A particle in a convex octagon

The vertices are A(3, 0), B(7, 0), C(9, 1), D(9, 3), E(8, 5), F(1, 3), G(0, 2) and H(0, 1). Bound the lowest eigenvalue λ of the continuum −∇² with hard walls.

Bounds are rounded outwards (lower ones down, upper ones up), and mean energies are rounded up. Gaps and errors come from the printed bounds.

Each side has a linear function d that vanishes on it, and a point's distance from it is d/|∇d|.

side | function | length | value at (6, 2) | length/distance
AB | d₁ = y | 4 | 2 | 2
BC | d₂ = 2y + 7 − x | √5 | 5 | 1
CD | d₃ = 9 − x | 2 | 3 | 2/3
DE | d₄ = 21 − 2x − y | √5 | 7 | 5/7
EF | d₅ = 2x + 19 − 7y | √53 | 17 | 53/17
FG | d₆ = x + 2 − y | √2 | 6 | 1/3
GH | d₇ = x | 1 | 6 | 1/6
HA | d₈ = x + 3y − 3 | √10 | 9 | 10/9

The area is S = 32, the perimeter P = 23.329, and the last column adds up to Q = 9.1097. As 3d₁ + 2d₂ + d₅ = 33, the inradius is R ≤ 33/(3 + 2√5 + √53) ≤ 2.237. With j = 2.4048255… the first zero of J₀, the classical inequalities for convex regions give:

name | inequality | bound
Hersch | λ ≥ (π/2R)² | 0.4930
Makai | λ ≥ (πP/4S)² | 0.3278
Faber–Krahn | λ ≥ πj²/S | 0.5677
Pólya–Szegő | λ ≤ j²Q/2S | 0.8232
Pólya | λ ≤ (πP/2S)² | 1.312

Next, |∇ψ|² = (1/10)(∂xψ − 3∂yψ)² + (1/10)(3∂xψ + ∂yψ)². The longest chords in these directions are (33/23)×(1, −3) (between B and (128/23, 99/23)) and (20/7)×(3, 1) (between H and (60/7, 27/7)). On a chord t×v, the squared derivative along v costs at least π²/t², so λ ≥ π²(529/10890 + 49/4000) ≥ 0.6003.

Barta's bound is the infimum of −∇²φ/φ for a positive φ. With φ = d₁^0.7 d₂^0.3 d₃^0.4 d₄^0.6 d₅^0.9 d₇^0.9 d₈^0.3 that ratio is

0.21/d₁² + 1.05/d₂² + 0.24/d₃² + 1.2/d₄² + 4.77/d₅² + 0.09/d₇² + 2.1/d₈² − 0.84/(d₁d₂) + 0.84/(d₁d₄) + 8.82/(d₁d₅) − 1.26/(d₁d₈) − 0.24/(d₂d₃) + 8.64/(d₂d₅) + 0.54/(d₂d₇) − 0.9/(d₂d₈) − 0.96/(d₃d₄) + 1.44/(d₃d₅) + 0.72/(d₃d₇) + 0.24/(d₃d₈) − 3.24/(d₄d₅) + 2.16/(d₄d₇) + 1.8/(d₄d₈) − 3.24/(d₅d₇) + 10.26/(d₅d₈) − 0.54/(d₇d₈).

Exact Bernstein coefficients on 18 triangles show it to be at least 0.547. At (5.9, 1.9), where d = (1.9, 4.9, 3.1, 7.3, 17.5, 6, 5.9, 8.6), it is 0.5488. This bound is below Faber–Krahn's.

Crouzeix–Raviart elements prove λ₂ ≥ 1.26, so Temple's bound is mean − variance/(1.26 − mean). The trial states are d₁d₂d₃d₄d₅d₆d₇d₈ times a polynomial. The mean energy and variance below belong to the polynomial that is best for Temple, and Rayleigh's upper bound has its own.

degree | terms | mean | variance | Temple | Rayleigh | gap/Rayleigh | time
0 | 1 | 0.9197 | 0.394 | no bound | 0.9197 | – | 9 ms
1 | 3 | 0.8562 | 0.33757 | 0.0202 | 0.8331 | 98% | 10 ms
2 | 6 | 0.8292 | 0.314 | 0.1003 | 0.7907 | 87% | 10 ms
4 | 15 | 0.8120 | 0.2553 | 0.2421 | 0.7657 | 68% | 20 ms
6 | 28 | 0.7993 | 0.18999 | 0.3869 | 0.7593 | 49% | 40 ms
8 | 45 | 0.79221 | 0.1513 | 0.4687 | 0.7574 | 38% | 60 ms

Lehmann–Goerisch with 1196 quintic finite-element functions gives 0.7556321 ≤ λ ≤ 0.7556326. Measured from the latter, Temple's error at degree 8 is about 160 times Rayleigh's. At A, with 161.6°, ψ grows as r^1.11, but these polynomials as r².